Delsarte–Yudin and Cohn–Woo three-point bounds for 31 particles on the sphere S³ with the image-screened repulsion 1/r − 1/√(r² + 1)

N = 31 classical particles lie on the unit sphere in ℝ⁴, and r is the chord between two. The energy E sums 1/r − 1/√(r² + 1) over all 465 pairs, and E₀ is its minimum.

Bounds are rounded outwards (lower ones down, upper ones up). The percentages that pairs and triples leave or close come from the printed bounds.

Write 1/r − 1/√(r² + 1) as f(t), with t = x·y = 1 − r²/2. The zonal polynomials of S³ are P₁ = t, P₂ = (4t² − 1)/3, P₃ = 2t³ − t, P₄ = (16t⁴ − 12t² + 1)/5, P₅ = (16t⁵ − 16t³ + 3t)/3, P₆ = (64t⁶ − 80t⁴ + 24t² − 1)/7, P₇ = 16t⁷ − 24t⁵ + 10t³ − t, … By the addition theorem, each structure factor S_k = 1 + (2/31) Σ_pairs P_k(t) is a sum of squares. For h = Σ c_k P_k,
E = 480.5 c₀ − 15.5 h(1) + Σ_pairs (f − h) + 15.5 Σ_(k≥1) c_k S_k,
so E₀ ≥ 480.5 c₀ − 15.5 h(1) if h ≤ f and c₁, c₂, … ≥ 0.

Where should h touch f? The uniform moments are ⟨t^j⟩ = 0, 1/4, 0, 1/8, 0, 5/64, 0, … If S₁ to S_m vanished, a particle's 30 partners would have Σ t^j = 31⟨t^j⟩ − 1 = −1, 27/4, −1, 23/8, −1, 91/64, −1, … up to j = m. Rule m, the Gauss or Radau quadrature for these sums, puts w partners at each root t of a polynomial. As f's derivatives are nonnegative, its Hermite interpolant there is an h ≤ f. Each has c_k ≥ 0, and proves E₀ ≥ 15.5 Σ w f. The last column is the rule's own 1 + Σ w P_(m+1)(t), which no real configuration can make negative. All entries are calculated from the unrounded t and w.
m | polynomial | t (w) | f(t) | lower bound | S_(m+1)
1 | 30t + 1 | −1/30 (30) | 0.1246 | 57.9 | −9.0
2 | (t + 1)(116t − 23) | −1 (5.8), 0.198 (24.2) | 0.05279, 0.1700 | 68.4 | −9.2
3 | 104t² + 12t − 23 | −0.531 (14.23), 0.416 (15.77) | 0.07527, 0.2462 | 76.78 | −4.1
4 | (t + 1)(138t² − 22t − 23) | −1 (1.92), −0.336 (15.62), 0.496 (12.46) | 0.05279, 0.08989, 0.2901 | 79.35 | −3.3
5 | 34t³ + 12t² − 13t − 2 | −0.756 (6.04), −0.143 (13.82), 0.546 (10.15) | 0.06284, 0.1098, 0.3251 | 80.520 | −0.26
6 | (t + 1)(176t³ + 54t² − 66t − 9) | −1 (0.24), −0.726 (6.22), −0.129 (13.52), 0.548 (10.02) | 0.05279, 0.06428, 0.1115, 0.3270 | 80.560 | 4.0
At m = 7, 16t⁴ + 160t³ + 48t² − 60t − 9 has a root outside (−1, 1). Rule 6 has S₈ = 3.0, S₉ = −2.0, S₁₀ = 0.69, S₁₁ = 1.0, S₁₂ = 1.1. Imposing S_k ≥ 0 up to k = 22 gives 80.629.

For an explicit h of degree 6, round the nodes to −1, −0.75, −0.75, −0.15, −0.15, 0.55, 0.55 (doubled where h is tangent). Calculated unrounded and shown to 5 decimals, f's divided differences are
order 0: 0.05279, 0.06312, 0.06312, 0.1089, 0.1089, 0.32862, 0.32862
order 1: 0.04133, 0.04796, 0.0763, 0.11987, 0.31388, 0.78938
order 2: 0.02655, 0.04723, 0.07262, 0.27715, 0.67929
order 3: 0.02433, 0.04232, 0.15733, 0.57448
order 4: 0.02117, 0.08847, 0.32088
order 5: 0.04342, 0.17878
order 6: 0.08733
h = 0.05279 + 0.04133(t + 1) + 0.02655(t + 1)(t + 0.75) + 0.02433(t + 1)(t + 0.75)² + 0.02117(t + 1)(t + 0.75)²(t + 0.15) + 0.04342(t + 1)(t + 0.75)²(t + 0.15)² + 0.08733(t + 1)(t + 0.75)²(t + 0.15)²(t − 0.55)
= 0.12944 + 0.15654t + 0.15205t² + 0.17542t³ + 0.25583t⁴ + 0.23991t⁵ + 0.08733t⁶
= 0.20625 + 0.31922 P₁ + 0.29479 P₂ + 0.20767 P₃ + 0.11406 P₄ + 0.04498 P₅ + 0.00955 P₆.
Here f − h = (t + 1)(t + 0.75)²(t + 0.15)²(t − 0.55)² f⁽⁷⁾(ξ)/5040 ≥ 0, h(1) = 1.19652 and E₀ ≥ 80.55.

Could real particles follow rule 6? Call its shells A, B, C, D. The polynomials ℓ_a = Σ ℓ_ak P_k that are 1 on shell a and 0 on the others are −0.0692 − 0.3385 P₁ − 0.6231 P₂ − 1.3538 P₃, 0.3584 + 0.0488 P₁ + 2.0885 P₂ + 2.3981 P₃, 0.2933 − 0.7958 P₁ − 2.5081 P₂ − 1.419 P₃, 0.4175 + 1.0854 P₁ + 1.0427 P₂ + 0.3748 P₃. Sums of their products would be uniform averages, so a pair in shell c, at t, would carry 31 Σ ℓ_ak ℓ_bk P_k(t)/n_k − ℓ_a(1)δ_bc − ℓ_b(1)δ_ac triangles with the other sides a and b, where n_k = 1, 4, 9, 16 counts harmonics. The table uses the unrounded t and ℓ, and takes each triangle on one of its sides.
ab on c | Gram determinant | count
AA on A | −4 | 1.816
AB on A | −2.98 | −3.727
AC on A | −1.274 | 3.373
AD on A | −0.204 | −2.224
BB on A | −2.11 | 7.846
BC on A | −0.731 | −7.889
BD on A | −0.032 | 9.988
CC on A | −0.066 | 15.524
CD on A | −0.176 | 2.513
DD on A | −1.201 | −0.254
BB on B | −1.348 | −0.705
BC on B | −0.207 | 1.496
BD on B | 0.223 | 4.126
CC on B | 0.416 | 6.961
CD on B | 0.258 | 5.367
DD on B | −0.564 | 0.147
CC on C | 0.946 | 4.634
CD on C | 0.685 | 4.412
DD on C | 0.306 | 3.099
DD on D | 0.428 | 4.757
The count is negative for AB on A, AD on A, BC on A, DD on A and BB on B. The count is positive, although a negative determinant forbids the triangle, for AA on A, AC on A, BB on A, BD on A, CC on A, CD on A, BC on B and DD on B.

For three distinct particles x, y, z let u = x·y, v = x·z, p = y·z − uv and q = (1 − u²)(1 − v²). The zonal polynomials of the azimuths about x become Q₀ = 1, Q₁ = p, Q₂ = (3p² − q)/2, Q₃ = (5p³ − 3pq)/2, Q₄ = (35p⁴ − 30p²q + 3q²)/8, Q₅ = (63p⁵ − 70p³q + 15pq²)/8, … Averaged over triples, M_k[i, j] = 29⟨u^i v^j Q_k⟩ + ⟨u^(i+j) (1 − u²)^k⟩ is positive semidefinite, by the same addition theorem, and the Gram determinant requires q ≥ p². A semidefinite program adds this up to total degree D, and interval arithmetic verifies its bound.
D | moments | nearest shells t (w) with w > 0.06, uncertified | lower bound | seconds
12 | 101 | …, −0.47 (2.8), −0.25 (3.9), −0.04 (8.9), 0.55 (9.5), 0.62 (0.3) | 80.639 | 0.8
14 | 146 | …, −0.26 (7.1), −0.02 (6.9), 0.26 (0.5), 0.55 (9.2), 0.63 (0.3) | 80.678 | 2.9
16 | 203 | …, −0.14 (8.4), 0.08 (3.2), 0.37 (0.5), 0.56 (9), 0.64 (0.1) | 80.705 | 8.8

The best of 1000 numerical descents has, numerically, 8 kinds of site, with t from −0.907 to 0.652. Its verified energy gives 80.705 ≤ E₀ ≤ 80.913. Random positions average 112.66, so the correlation energy (the amount that the upper bound saves) is 31.75. Pairs alone leave 0.89% of the correlation energy. Triples close 3.5% of that at D = 12, 17.3% at D = 14 and 26.8% at D = 16, leaving 0.66%.

At D = 14 the gain over pairs (uncertified) falls to 3% without M₁, 46% without M₂, 37% without M₃, 94% without M₄ and 59% without M₅. It stays above 95% without any one of q ≥ p² and M₀. These tests don't cover the other constraints. At D = 16, S₁ to S₁₀ are 0, 0, 0, 0.0029, 0.00019, 0.40, 3.7, 1.6, 0.19, 0.36 in the relaxed optimum (where 0 means under 10⁻⁴) and 8.7×10⁻⁸, 8.3×10⁻⁵, 0.0091, 0.0073, 0.038, 0.69, 3.2, 1.4, 0.50, 0.38 in the trial. On the trial, the certificate's slack comes from penalized triangles (36%), M₄ (19%), M₅ (11%), M₃ (11%), M₂ (10%), M₁ (7%) and smaller terms (6%). No pair's slack can exceed the gap, so interval bounds on it show that a ground state has every r ≥ 0.37.